A particle in a floor plan of eight rectangles

· · A ·
· B C D
E F · ·
G H · ·

The columns are 1, 1, 3 and 2 wide, and the rows, from the top, 3, 2, 1 and 1 high. Bound the lowest eigenvalue λ of the continuum −∇² in the lettered region, with ψ = 0 on its walls. Where is the coarse lower bound's slack?

Bounds are rounded outwards (lower ones down, upper ones up). Gaps come from the printed bounds.

Enlarging the region lowers λ, so the enclosing 7×7 box gives λ ≥ π²(1/49 + 1/49) ≥ 0.4028. Rounding it into a disc of the same area 25 also lowers it (Faber–Krahn), so λ ≥ 2.4048²π/25 ≥ 0.7267. Along a wall-to-wall chord of length ℓ, the kinetic energy is at least π²/ℓ² per unit probability. Summed over the axis-parallel chords through a point, 1/ℓ² is 1/36 + 1/25 = 61/900 in C; 1/36 + 1/16 = 13/144 in B; 1/25 + 1/9 = 34/225 in A; 1/36 + 1/4 = 5/18 in D; 1/16 + 1/4 = 5/16 in F and H; 1/4 + 1/4 = 1/2 in E and G. So λ ≥ 61π²/900 ≥ 0.6689.

The inscribed 3×5 rectangle AC gives λ ≤ 34π²/225 ≤ 1.492. A better trial state mixes the normalized ground states of two rectangles, each extended by zero: u₁ on AC (3×5, level 1.492) and u₂ on BCD (6×2, level 2.742). Where they overlap, (∫uᵢuⱼ, ∫∇uᵢ·∇uⱼ) is (0.373, 0.251) for u₁u₂. These are rounded to the safe side, and ψ = 5u₁ + u₂ has ∫ψ² ≥ 29.73 and ∫|∇ψ|² ≤ 42.552, so λ ≤ 1.432.

Hersch's method gives each shared edge its own number p, and adds p∫ψ² over that edge to the energy on one side and −p∫ψ² on the other, which changes nothing in total. Each rectangle then separates into intervals with these Robin coefficients at their ends (∞ at walls), and λ is at least the lowest rectangle's level. The table gives each interval's two coefficients and its ground state, with rounded constants and coordinates measured within the rectangle, and adds up the exact levels, each rounded down.

rectangle | x ends: ground state | y ends: ground state | level ≥
A | (∞, ∞): sin(πx/3) | (−0.2, ∞): sin(0.351(3−y)) | 1.096 + 0.123 = 1.219
B | (∞, −1.1): sinh(0.553x) | (1.9, ∞): sin(1.28(2−y)) | −0.307 + 1.626 = 1.319
C | (1.1, 1.1): sin(0.679x + 0.55) | (∞, 0.2): sin(0.895y) | 0.460 + 0.801 = 1.261
D | (−1.1, ∞): sinh(1.07(2−x)) | (∞, ∞): sin(πy/2) | −1.145 + 2.467 = 1.322
E | (∞, −1.9): sinh(1.80x) | (1.6, ∞): sin(2.20(1−y)) | −3.236 + 4.838 = 1.602
F | (1.9, ∞): sin(2.27(1−x)) | (1, −1.9): cosh(1.93y + 0.58) | 5.144 − 3.709 = 1.435
G | (∞, 0.5): sin(1.84x) | (∞, −1.6): sinh(1.43y) | 3.373 − 2.031 = 1.342
H | (−0.5, ∞): sin(1.17(1−x)) | (∞, −1): y | 1.358

Hence λ ≥ 1.219, set by A. Subdividing tightens this. Each row below uses the optimal p on its grid for the lower bound, and Rayleigh–Ritz with piecewise biquadratic functions for the upper one. Graded parts grow as 1:3:5:… from both ends.

parts per side | numbers p | functions | lower | upper | gap/upper | time
1 | 8 | 17 | 1.244 | 1.360 | 8.5% | 7 ms
2 equal | 48 | 97 | 1.264 | 1.342 | 5.8% | 10 ms
4 equal | 224 | 449 | 1.294 | 1.332 | 2.9% | 30 ms
8 equal | 960 | 1921 | 1.311 | 1.329 | 1.4% | 0.1 s
8 graded | 960 | 1921 | 1.3193 | 1.3269 | 0.57% | 0.1 s
16 graded | 3968 | 7937 | 1.3243 | 1.3266 | 0.17% | 0.5 s

The certificate's 1.219 closes 82% of the gap between Faber–Krahn's 0.7267 and the upper bound 1.3266.

With undivided rectangles, the best p makes all 8 levels equal, and their Lagrange multipliers act as probabilities. On the best trial state the 8 inequalities have a total slack of 1.3266 − 1.244 ≈ 0.083. The shares, uncertified, are:

rectangle | multiplier | trial probability | slack
A | 49.2% | 52.8% | 10.4%
C | 46.4% | 44.8% | 72.7%
D | 2.4% | 1.5% | 5.5%
B | 1.8% | 0.9% | 11.0%
the other four together | 0.2% | <0.1% | 0.4%